Exactly solvable pieces for the SU(3) Heisenberg model on a modulated simple cubic lattice, J = (1/3, 1, 1, 1/2)

SU(3) spins, each with three colours, sit on an infinite simple cubic lattice with a periodic pattern of couplings. Its 3D cell has four sites (A, B1, B2, C), and B2(1,0,1) is B2 shifted by (1,0,1) cells. Each cell's twelve bonds form four symmetry classes:
class 1, J₁ = 1/3: A–B1, A–B2(1,0,1) (making three-site paths)
class 2, J₂ = 1: A–C, A–C(1,0,0), A–C(0,−1,0), A–C(1,−1,0) (making sheets)
class 3, J₃ = 1: B1–B2, B1–B2(1,0,0), B1–B2(0,−1,0), B1–B2(1,−1,0) (making sheets)
class 4, J₄ = 1/2: B1–C(0,−1,−1), B2–C (making three-site paths)
H = Σ J Pᵢⱼ counts each bond once, and Pᵢⱼ swaps two sites' colours. Bound the ground-state energy per site, e.

Decimal bounds are rounded outwards (lower ones down, upper ones up). Gaps and percentages come from the printed numbers.

Let pₖ be the mean of ⟨P⟩ over class k. The classes have 1/2, 1, 1 and 1/2 bonds per site, so e = (1/6)p₁ + p₂ + p₃ + (1/4)p₄. An operator inequality on a small piece, averaged over its symmetry copies, constrains p₁, p₂, p₃ and p₄ in any state. Minimizing e under such constraints gives a lower bound. A piece's sites are numbered as listed. The sum C of all swaps within a set equals Σ (column − row) over the boxes of its Young diagram, which has at most three rows, and subsets' diagrams combine by the Littlewood–Richardson rule. Diagrams are given by row lengths, in the order of the C terms.

Single bonds allow −1 ≤ p₁, p₂, p₃, p₄ ≤ 1, so e ≥ −29/12, with the optimum p = (−1, −1, −1, −1).

Stars.
(a) On the four-arm star {A, C, C(1,0,0), C(0,−1,0), C(1,−1,0)}, P₁₂+P₁₃+P₁₄+P₁₅ = C(1…5) − C(2…5) has minimum −2, at [2,2,1] [2,2] (C = −2, 0) and [3,1,1] [3,1] (C = 0, 2), and next −1, at [4,1] [4] (C = 5, 6). Its four bonds of class 2 give 4p₂ ≥ −2, which the last optimum's −4 violates.
(b) On the five-arm star {B1, B2, B2(1,0,0), B2(0,−1,0), B2(1,−1,0), C(0,−1,−1)}, P₁₂+P₁₃+P₁₄+P₁₅+P₁₆ = C(1…6) − C(2…6) has minimum −2, at [3,2,1] [3,2] (C = 0, 2) and [4,1,1] [4,1] (C = 3, 5), and next −1, for example at [2³] [2,2,1] (C = −3, −2). Its bonds 1–2, 1–3, 1–4, 1–5 (class 3) and 1–6 (class 4) give 4p₃ + p₄ ≥ −2, which the last optimum's −5 violates.
(c) On the six-arm star {A, B1, C, C(1,0,0), C(0,−1,0), B2(1,0,1), C(1,−1,0)}, P₁₂+P₁₃+P₁₄+P₁₅+P₁₆+P₁₇ = C(1…7) − C(2…7) has minimum −2, at [3,3,1] [3,3] (C = 1, 3), [4,2,1] [4,2] (C = 3, 5) and [5,1,1] [5,1] (C = 7, 9), and next −1. Its bonds 1–2, 1–6 (class 1) and 1–3, 1–4, 1–5, 1–7 (class 2) give 2p₁ + 4p₂ ≥ −2, which the last optimum's −6 violates.
By (a), (b) and (c), e = (1/6)(4p₂) + (1/4)(4p₃ + p₄) + (1/12)(2p₁ + 4p₂) ≥ −1/3 − 1/2 − 1/6 = −1, now at p = (0, −1/2, −1/2, 0).

Complete multipartite pieces.
(d) On the square {A, B2, B1, C} (opposite corners first), P₁₃+P₁₄+P₂₃+P₂₄ = C(1…4) − C(3,4) − C(1,2) has minimum −2, at [2,1,1] [2] [1,1] (C = −2, 1, −1) and [2,2] [2] [2] (C = 0, 1, 1), up to swapping like groups of sites, and next 0, for example at [2,1,1] [1,1] [1,1] (C = −2, −1, −1). Its bonds 1–3 (class 1), 1–4 (class 2), 2–3 (class 3) and 2–4 (class 4) give p₁ + p₂ + p₃ + p₄ ≥ −2, which the last optimum's −1 satisfies.
They gain nothing, as p = (0, −1/2, −1/2, 0) still satisfies all 3 inequalities kept for these pieces. The others are 4p₂ ≥ −2, from equal weights on the square {A, A(1,0,0), C(1,0,0), C(1,−1,0)} (opposite corners first); and 4p₃ ≥ −2, from equal weights on the square {B1, B1(1,0,0), B2(1,0,0), B2(1,−1,0)} (opposite corners first).

Trial states give upper bounds.
A group of n sites, antisymmetrized in n colours, has P = −1 inside. Between groups of n and m sites with s colours in common, ⟨P⟩ = s/(nm).
Colour {A} with 1, {B1, B2(0,−1,0)} with 2,3, {B2} with 1, {C, A(0,1,0)} with 2,3, {A(0,0,1), C(1,0,1)} with 2,3, {B1(0,0,1)} with 1, {B1(0,0,2), B2(1,0,2)} with 2,3 and {C(0,0,2)} with 1, and repeat by (1,0,0), (0,2,−1) and (0,1,1). Then p₁ = (4 × 0 + 2 × 1/2)/6 = 1/6, p₂ = (2 × (−1) + 8 × 0 + 2 × 1/2)/12 = −1/12, p₃ = (2 × (−1) + 8 × 0 + 2 × 1/2)/12 = −1/12 and p₄ = (4 × 0 + 2 × 1/2)/6 = 1/6, so e ≤ −7/72 < −0.0972.
Colour {A, A(1,0,0), C(1,0,0)} with 1,2,3, {B1, B1(1,0,0), B2(1,0,0)} with 1,2,3, {B2, B1(0,1,0), B2(0,1,0)} with 1,2,3 and {C, A(−1,0,0), C(−1,0,0)} with 1,2,3, and repeat by (1,1,0), (1,0,1) and (1,−1,−1). Then p₁ = 1/3, p₂ = (4 × (−1) + 8 × 1/3)/12 = −1/9, p₃ = (4 × (−1) + 8 × 1/3)/12 = −1/9 and p₄ = 1/3, so e ≤ −1/12 < −0.0833.
Random colours have e = 29/36, and the first state gains 65/72 on that.

Each row keeps the pieces above it, except in the last column. Gaps run from the exact fractions above to the −7/72 of the first state, relative to that gain.
pieces added | inequalities kept for these pieces (the strongest for each left side) | e ≥ | gap | e ≥ from these and single bonds
single bonds | 8 | −2.4167 | 257% | −2.4167
stars | 24 | −1.0000 | 100% | −1.0000
complete multipartite pieces | 3 | −1.0000 | 100% | −1.2500
The last column also rests on:
  for complete multipartite pieces, e = (1/12)p₄ + (1/6)(p₁ + p₂ + p₃ + p₄) + (5/24)(4p₂) + (5/24)(4p₃) ≥ −1/12 − 1/3 − 5/12 − 5/12 = −5/4
Of the inequalities kept in all rows together, 21 aren't printed above, as no bound in the table needs them.

So −1.0000 ≤ e ≤ −0.0972. The first state leaves slack 5/3 in (a), 11/6 in (b) and 2 in (c). Multiplied by 1/6, 1/4 and 1/12, that is 31%, 51% and 18% of the gap of 65/72. With e ≤ −7/72, single bonds and the lettered inequalities force −0.500 ≤ p₂ ≤ 0.570; −0.750 ≤ p₃ ≤ 0.653.

With unweighted pieces alone, the bound depends on the number of colours as follows:
colours | inequalities that decide | e ≥
2 | 4p₂ ≥ −1 (four-arm star); 4p₃ + p₄ ≥ −1 (five-arm star); 2p₁ + 4p₂ ≥ −1 (six-arm star) | −1/2
3 | 4p₂ ≥ −2 (four-arm star); 4p₃ + p₄ ≥ −2 (five-arm star); 2p₁ + 4p₂ ≥ −2 (six-arm star) | −1
4 | 4p₂ ≥ −3 (four-arm star); 4p₃ + p₄ ≥ −3 (five-arm star); 2p₁ + 4p₂ ≥ −3 (six-arm star) | −3/2
5 | p₂ ≥ −1 (bond); 4p₃ + p₄ ≥ −4 (five-arm star); 2p₁ + 4p₂ ≥ −4 (six-arm star) | −2
6 | p₂ ≥ −1 (bond); p₃ ≥ −1 (bond); 2p₁ + 4p₂ ≥ −5 (six-arm star); 4p₂ + 2p₄ ≥ −5 (six-arm star) | −53/24
8 | p₁ ≥ −1 (bond); p₂ ≥ −1 (bond); p₃ ≥ −1 (bond); p₄ ≥ −1 (bond) | −29/12